Vibrational levels v = 0 to 6 of ²³Na³²S⁻

The ¹Σ⁺ state of ²³Na³²S⁻, not rotating, is modelled in cm⁻¹ on the whole line by

H = −2.471 d²/dx² + V, V = 10800y² − 100y³ + 200y⁴ − 200y⁵, y = 1 − e⁻ˣ < 1.

Here x = 1.4(r − 2.433) for a bond length r in Å, and the reduced mass 13.373 u gives the kinetic coefficient K = 2.471. V was fitted to CCSD(T)/def2-TZVPPD energies from 2.12 to 2.91 Å (rms error 5 cm⁻¹ about its unrounded minimum) and made to keep a single well outside that range; the rounded numbers define H.

Enclose the eigenvalues E₀ < … < E₆. Could a single Morse curve have these 7 levels? All claims are about this model, not about experiment.

Bounds, including derived ones and any figure marked "at least", are rounded outwards (lower ones down, upper ones up). Unless stated otherwise, widths and differences come from the printed numbers.

A lower bound on E₆ from a trial function needs one on E₇ first. The Morse curve M = 10700y² lies under V, since V − M ≈ 100y² − 100y³ + 200y⁴ − 200y⁵ is never negative for y ≤ 1 (Sturm's theorem). Its levels, 325.2058(v + ½) − 2.471(v + ½)², are lower bounds by the min–max principle: E₀ ≥ 161.9, E₁ ≥ 482.2, E₂ ≥ 797.5, E₃ ≥ 1107.9, E₄ ≥ 1413.3, E₅ ≥ 1713.8, E₆ ≥ 2009.4 and E₇ ≥ 2300.0.

As trial functions take φ_v = exp(−(65.655 − v)x − 66.2e⁻ˣ) L_v^(131.31 − 2v)(132.4e⁻ˣ), with L a Laguerre polynomial. They are the eigenfunctions of a Morse curve close to 10829(y − 0.00068)², and their mean energies ε and variances σ² are rational. Kato's inequalities, ε − σ²/(β − ε) ≤ E_v ≤ ε + σ²/(ε − α) for E_(v−1) ≤ α < ε < β ≤ E_(v+1), pass each level's best bound so far to its neighbour. Going down, the first step is 2020.25819 − 7.8770/(2300.0 − 2020.25819) for E₆. Going up from E₀ ≤ 162.7754, the first step is 484.61523 + 2.603/321.83983 for E₁.

v | ε | σ² | lower | upper
0 | 162.77530 | 1.188 | 162.7716 | 162.7754
1 | 484.61523 | 2.603 | 484.6070 | 484.6234
2 | 801.56484 | 2.840 | 801.5557 | 801.5738
3 | 1113.61370 | 2.603 | 1113.6052 | 1113.6221
4 | 1420.75184 | 2.729 | 1420.7428 | 1420.7608
5 | 1722.96970 | 4.1520 | 1722.9557 | 1722.9835
6 | 2020.25819 | 7.8770 | 2020.2300 | 2020.2847

Lehmann's method uses all functions at once: if (H − λ)(H − 2300.0) is negative on a j-dimensional space, at least j levels lie between λ and 2300.0, and as at most 7 lie below that, E_(7−j) > λ. Take exp(−(59.655 + k)x − 66.2e⁻ˣ) for k = 0, …, N − 1, which span φ₀ to φ₆ at N = 7. With Ritz values from above, the widths for some of the levels, in parts per million of the fundamental (321.8 cm⁻¹), are as follows. The first row is the table above, and the others are taken before rounding. Only the first row's time includes optimizing the exponents.

functions | E₀ | E₁ | E₃ | E₄ | E₅ | E₆ | time
one each | 12 | 51 | 53 | 56 | 86 | 170 | 700 ms
N = 7 | <0.001 | 0.021 | 1.8 | 6.6 | 19 | 79 | 6 ms
N = 11 | <0.001 | <0.001 | <0.001 | <0.001 | <0.001 | 0.19 | 10 ms
N = 15 | <0.001 | <0.001 | <0.001 | <0.001 | <0.001 | <0.001 | 10 ms

For v = 2 and 3, ε is provably below E_v (by up to 0.00082), so the mean alone would have been a false upper bound. The best of these enclosures for ²³Na³²S⁻, rounded outwards, are:

v | E_v | E_v − 2E_(v−1) + E_(v−2)
0 | [162.77185, 162.77186] | –
1 | [484.61419, 484.61420] | –
2 | [801.56532, 801.56533] | [−4.89123, −4.89119]
3 | [1113.61452, 1113.61453] | [−4.90195, −4.90191]
4 | [1420.75155, 1420.75156] | [−4.91219, −4.91215]
5 | [1722.96662, 1722.96663] | [−4.92198, −4.92194]
6 | [2020.25043, 2020.25044] | [−4.93128, −4.93124]

A Morse spectrum has equal second differences, so these levels are not one. Extrapolating it from the lowest three gives 15E₂ − 24E₁ + 10E₀ for v = 6. That lies in [2020.45750, 2020.45799], and is too high by at least 0.20 cm⁻¹.

Gaps and ratios use the printed bounds unless stated. Intermediate decimals and uncertified values are each rounded from full precision.